Positive kernels for the spin-1 chain with Ising couplings (3/4)^(r − 1), a transverse field, single-ion anisotropy and short-range Ising bonds

Each site n ∈ ℤ has a spin Sₙ of length 1 (ħ = 1), and

H = Σₙ Σᵣ J(r) SˣₙSˣₙ₊ᵣ + Σₙ [−2 Sᶻₙ − 0.5 (Sᶻₙ)² + 0.5 SˣₙSˣₙ₊₁],

with J(r) = (3/4)^(r − 1) for every r ≥ 1. Bound the ground-state energy per site, e, with no cut-off on the range.

Bounds are rounded outwards (lower ones down, upper ones up), and each term of a lower bound is rounded down. Gaps and percentages come from the printed numbers.

For a block of ℓ adjacent spins with total spin T, let Q(ℓ) = (Tˣ)² ≥ 0. Summed over positions, it holds each pair at distance r < ℓ with weight 2(ℓ − r), and each (Sˣₙ)² with weight ℓ. Since J = 1, 3/4, 9/16, 27/64, 81/256, 243/1024, … is convex, the numbers a(ℓ) = [J(ℓ − 1) − 2J(ℓ) + J(ℓ + 1)]/2 are positive: a(4) = 9/512, a(5) = 27/2048, a(6) = 81/8192, a(7) ≈ 0.00742, …. Per site, the sum of a(ℓ)Q(ℓ) over ℓ ≥ 4 is ½G(0) (Sˣₙ)² + Σᵣ G(r) SˣₙSˣₙ₊ᵣ, where G equals J for r ≥ 3 and continues inwards along a straight line, G(2) = 45/64, G(1) = 27/32 and G(0) = 63/64. G is called a positive kernel because this operator is nonnegative.

Taking that operator out of H leaves J − G = 5/32 at r = 1 and 3/64 at r = 2, the short-range terms, and the self-energy −(63/128) (Sˣₙ)². This is the sum of the translates of

K = (21/64) (Sˣ₁Sˣ₂ + Sˣ₂Sˣ₃) + (3/64) Sˣ₁Sˣ₃ − (2/3) (Sᶻ₁ + Sᶻ₂ + Sᶻ₃) − (1/6) [(Sᶻ₁)² + (Sᶻ₂)² + (Sᶻ₃)²] − (21/128) [(Sˣ₁)² + (Sˣ₂)² + (Sˣ₃)²],

and so at least K's lowest level per site. The sectors of K begin at −2.80654 for even parity of the number of steps down from all spins up and −2.299 for odd. So e ≥ −2.8066.

A matrix-product state of bond dimension 24, with blocks of over 49 spins bounded piecewise by Cauchy–Schwarz, gives e ≤ −2.616. It has ⟨Q(4)⟩ = 1.44, ⟨Q(5)⟩ = 1.69, ⟨Q(6)⟩ = 1.94, ⟨Q(7)⟩ = 2.19 and ⟨Q(12)⟩ = 3.39. Its Σ a(ℓ)⟨Q(ℓ)⟩ over 4 ≤ ℓ ≤ 49 is 0.153, which is 80% of the gap from −2.616 down to −2.8066.

Using only blocks with ℓ ≥ 6 gives G(0), …, G(4) ≈ 0.7119, 0.6328, 0.5537, 0.4746, 0.3955, so J − G ≈ 0.3672, 0.1963, 0.0879, 0.0264. Sharing each remaining term unevenly among its copies on five spins gives

K = 0.14 Sˣ₁Sˣ₂ + 0.24 Sˣ₂Sˣ₃ + 0.2772 Sˣ₃Sˣ₄ + 0.21 Sˣ₄Sˣ₅ + 0.05 Sˣ₁Sˣ₃ + 0.0863 Sˣ₂Sˣ₄ + 0.06 Sˣ₃Sˣ₅ + 0.05 Sˣ₁Sˣ₄ + 0.0379 Sˣ₂Sˣ₅ + 0.0264 Sˣ₁Sˣ₅ − 0.01 Sᶻ₁ − 0.65 Sᶻ₂ − 0.4 Sᶻ₃ − 0.9 Sᶻ₄ − 0.04 Sᶻ₅ − 0.01 (Sᶻ₁)² − 0.14 (Sᶻ₂)² − 0.12 (Sᶻ₃)² − 0.22 (Sᶻ₄)² − 0.01 (Sᶻ₅)² + 0.01 (Sˣ₁)² − 0.13 (Sˣ₂)² − 0.056 (Sˣ₃)² − 0.19 (Sˣ₄)² + 0.01 (Sˣ₅)².

The sectors of K begin at −2.7356 for even parity and −2.720 for odd. So e ≥ −2.7356 − 0.0002 (rounding of the couplings) = −2.7358.

Below, couplings that fit in a cluster are bounded by minimizing over density matrices with equal left and right marginals. The longer ones are each set to their least value, −J(r), or absorbed in a kernel that equals J at those distances. It is the straight line, or an optimized one that may hold any squares of weighted sums of 25 adjacent spins. A gap is the distance to −2.616 as a fraction of that bound's depth below the infinite-temperature energy of −1/3.

spins | ΣJ beyond the cluster | bond by bond | gap | straight line | gap | optimized | gap | its time
3 | 2.3 | −4.948 | 102% | −2.79201 | 7.7% | −2.754 | 6.0% | 0.08 s
4 | 1.7 | −4.380 | 77% | −2.764 | 6.5% | −2.730 | 5.0% | 0.1 s
5 | 1.3 | −3.942 | 58% | −2.7354 | 5.2% | −2.706 | 3.9% | 2 s

Altogether −2.706 ≤ e ≤ −2.616. The lower bound comes from the table's optimized entry for five spins, by a separate certificate that is not printed. On five spins the optimized kernel leaves a gap of 0.090, 15 times smaller than the 1.326 from bounding far bonds one by one. The kernels there, and the uncertified means of SˣₙSˣₙ₊ᵣ, are:

r | J | straight-line G | optimized G | mean with the optimized G | in the trial state
0 | – | 0.71 | 0.54 | – | –
1 | 1.0 | 0.63 | 0.50 | −0.116 | −0.134
2 | 0.75 | 0.55 | 0.44 | −0.004 | 0.005
3 | 0.56 | 0.47 | 0.40 | −0.004 | −0.018
4 | 0.42 | 0.40 | 0.37 | −0.116 | −0.005